Finite-size gap criteria for a 5-state chain with a matrix-product ground state

On an infinite chain with the states |0⟩, |1⟩, |2⟩, |3⟩, |4⟩, Ω has amplitudes ⋯A(s₁)A(s₂)⋯, where
A(0) = [[1,0,0], [0,−1,−1], [0,2,0]]
A(1) = [[0,1,0], [−2,0,0], [1,0,0]]
A(2) = [[2,0,0], [0,−1,0], [0,−3,1]]
A(3) = [[0,0,0], [0,1,−1], [0,1,0]]
A(4) = [[0,0,1], [0,0,0], [1,0,0]]
In H = Σhᵢ, each h projects 2 adjacent sites on the kernel of their density matrix in Ω. Bound the bulk gap Δ.

All bounds are rounded outwards (lower ones down, upper ones up). The percentage after “at least” comes from the printed bounds, and is rounded down.

The entries of A(s₁)A(s₂) give the 2-site states that occur in Ω:
(1,1): |00⟩ + 2|02⟩ − 2|11⟩ + 2|20⟩ + 4|22⟩ + |41⟩ + |44⟩
(1,2): |01⟩ − |10⟩ − |12⟩ + |13⟩ + 2|21⟩ + 2|40⟩ − 3|42⟩ + |43⟩
(1,3): |04⟩ − |10⟩ − |13⟩ + 2|24⟩ + |42⟩
(2,1): |01⟩ − |04⟩ − 2|10⟩ − 4|12⟩ + 2|21⟩ − 3|31⟩ − |34⟩
(2,2): −|00⟩ + 4|02⟩ − 2|03⟩ − 2|11⟩ + |20⟩ + |22⟩ − |23⟩ − 3|30⟩ + 2|32⟩
(2,3): |00⟩ − |02⟩ + |03⟩ − 2|14⟩ + |20⟩ + |23⟩ − |30⟩ − |32⟩ − |33⟩
(3,1): −4|01⟩ + |10⟩ + 2|12⟩ + 7|21⟩ + |24⟩ − 2|31⟩ + |40⟩ + 2|42⟩
(3,2): −2|00⟩ − 2|02⟩ + 2|03⟩ + |11⟩ + 5|20⟩ − 2|23⟩ − |30⟩ − |32⟩ + |33⟩ + |41⟩
(3,3): −2|00⟩ − 2|03⟩ + |14⟩ + 3|20⟩ + |22⟩ + 3|23⟩ − |30⟩ − |33⟩ + |44⟩
They span 9 of 25 dimensions. Products of length 2 span all 3×3 matrices and 3 sites have exactly 9 zero-energy states. So on any longer stretch those differ only by their end indices, and Ω is the infinite chain's only one. The range of h is the orthogonal complement, spanned by these vectors:
|02⟩ + |11⟩ − |32⟩; |02⟩ + |03⟩ − |22⟩ + |23⟩ + |33⟩ + |41⟩ + |44⟩; |00⟩ − |02⟩ − |03⟩ − |11⟩ + |14⟩ − |30⟩ − |32⟩ + |33⟩ − |44⟩; |00⟩ + |02⟩ + |11⟩ + |20⟩ − |22⟩ + |30⟩ + |32⟩ − |33⟩ + |41⟩; |00⟩ − |03⟩ − |14⟩ + |20⟩ − |22⟩ + |30⟩ + |32⟩ + |33⟩ + |44⟩; |00⟩ + |03⟩ + |11⟩ + |14⟩ − |30⟩ + |32⟩ − |41⟩ + 2|44⟩; |00⟩ + 2|11⟩ + |22⟩ + |23⟩ − |30⟩ + |32⟩ + 2|33⟩ − |44⟩; |00⟩ + |02⟩ + 2|03⟩ − |11⟩ + 2|14⟩ + |20⟩ − |22⟩ + |23⟩ − 2|41⟩ − |44⟩
|01⟩ + |12⟩ − |31⟩; |04⟩ + |13⟩ − |34⟩ − |43⟩; |01⟩ + |21⟩ + |31⟩ − |40⟩ − |43⟩; |01⟩ + |10⟩ − |34⟩ + |40⟩ + |42⟩ + |43⟩; 2|13⟩ + |24⟩ − |40⟩; |04⟩ − |10⟩ + |13⟩ − |24⟩ + |34⟩ + |42⟩ + |43⟩; |04⟩ + |10⟩ − |13⟩ − |31⟩ − |40⟩ − |42⟩ + |43⟩; |10⟩ − |12⟩ − |13⟩ + 2|34⟩ + |40⟩ − |43⟩

H² is H plus anticommutators, and only those of overlapping terms can be negative. Projectors obey {h₁,h₂} ≥ −c(h₁ + h₂), where c² is the largest eigenvalue x < 1 of h₁h₂. Its distinct blocks with such an x above 0:
On the 63 states connected to |000⟩ h₁ and h₂ have ranks 40 and 40; x = 0.884
On the 62 states connected to |001⟩ h₁ and h₂ have ranks 40 and 40; x = 0.764
So c ≤ 0.941: H² ≥ (1 − 2c)H has coefficient −0.882 and fails.

Finite-size criteria. Let εₘ be the least nonzero level of m consecutive terms. Here ε₃ ≥ 0.0857, so for weights wⱼ the translates of (Σwⱼhⱼ)² sum to at least ε₃(Σwⱼ)²H/3, by Cauchy–Schwarz. That sum counts the products of terms n apart with weight qₙ = Σwⱼwⱼ₊ₙ. Compared with q₁H², it lacks only products of commuting terms, which are ≥ 0, and h² = h bounds its excess.
Knabe's flat weights: w = (1, 1, 1), q = (3, 2, 1), so 2H² + H ≥ (3²/3)·0.0857H, which is empty unless ε₃ > 1/3.
Gosset and Mozgunov's j(m + 1 − j): w = (3, 4, 3), q = (34, 24, 9), so 24H² + 10H ≥ (10²/3)·0.0857H, which is empty unless ε₃ > 3/10.

The transfer map E(X) = ΣA(s)XA(s)ᵀ is [[5,1,0,0,1], [4,3,0,0,2], [−2,2,−1,−3,0], [−2,2,−3,−1,0], [2,14,−3,−3,1]] on X₁₁,X₂₂,X₂₃,X₃₂,X₃₃ and [[−3,−1,−2,0], [−4,2,1,1], [−2,0,−3,−1], [1,1,−4,2]] on X₁₂,X₁₃,X₂₁,X₃₁. From (x − 2)(x² + 2x − 18)(x² − 6)(x⁴ − 5x³ − 47x² + 43x + 240) = 0 its top eigenvalue is λ = 9.269, with left eigenvector L = [[1,0,0], [0,0.8331,−0.07290], [0,−0.07290,0.3224]] and right R = [[1,0,0], [0,1.516,0.07781], [0,0.07781,2.753]]. The next in modulus is −5.36, so the correlation length is 1.83.

One site has density matrix [[0.244,0,0.0180,0.0658,0], [0,0.188,0,0,0.0188], [0.0180,0,0.335,−0.0694,0], [0.0658,0,−0.0694,0.127,0], [0,0.0188,0,0,0.106]]. A single mode Σₓe^(ikx)(Oₓ − ⟨O⟩)Ω is orthogonal to Ω, so Δ is at most its energy f/S, where f and S are the Fourier sums over all x of ⟨O₀†HOₓ⟩ and of the connected Cₓ = ⟨O₀†Oₓ⟩. Cₓ and S come from unrounded values. The 9 best distinct bounds from the |s⟩⟨t|, with k the best multiple of π/2 or π/3 for each O:
O | ⟨O⟩ | C₀, C₁, C₂ | f | k | S | Δ ≤
|0⟩⟨0| | 0.244 | 0.185, −0.0207, 0.0200 | 0.193 − 0.00680 cos k | π | 0.294 | 0.680
|0⟩⟨1| | 0 | 0.188, −0.0193, 0.0190 | 0.1765 − 0.01048 cos k | π | 0.3010 | 0.622
|1⟩⟨0| | 0 | 0.244, −0.0193, 0.0190 | 0.2582 + 0.002012 cos k | π | 0.3575 | 0.717
|2⟩⟨0| | 0.0180 | 0.244, 0.00152, 0.00531 | 0.2283 + 0.03343 cos k | π | 0.2575 | 0.757
|2⟩⟨1| | 0 | 0.188, −0.0127, 0.0180 | 0.1533 + 0.006259 cos k | π | 0.2886 | 0.510
|2⟩⟨2| | 0.335 | 0.223, −0.0450, 0.0355 | 0.214 + 0.00867 cos k | π | 0.446 | 0.461
|2⟩⟨3| | −0.0694 | 0.123, −0.0153, 0.00730 | 0.1088 + 0.01592 cos k | π | 0.1862 | 0.499
|2⟩⟨4| | 0 | 0.106, 0.0211, 0.00737 | 0.09277 + 0.01165 cos k | 0 | 0.1709 | 0.612
|4⟩⟨4| | 0.106 | 0.0945, −0.00417, −0.00666 | 0.085510 + 0.0056452 cos k | 2π/3 | 0.10754 | 0.769
Optimizing a plane wave of one tensor B that replaces the A's on 1, 2, 3 sites (36, 180, 900 parameters, 8 s) gives Δ ≤ 0.0931, 0.0791, 0.0782 at k = π.

The lower bounds from each length follow, but no length makes a finite-size criterion positive. A semidefinite program also looks for a γ for which H² − γH splits into positive m-term pieces and positive distant products, so Δ ≥ γ.
m | largest matrix | εₘ ≥ | unknowns in the program | γ | seconds
2 | 63 | 0.0595 | 72 | fails (≈ −0.52) | 0.1
3 | 313 | 0.0857 | – | not run | 0.2

So Δ ≤ 0.0782, and none of these lower bounds is positive. The level ε₃ exceeds Δ by at least 9.5%.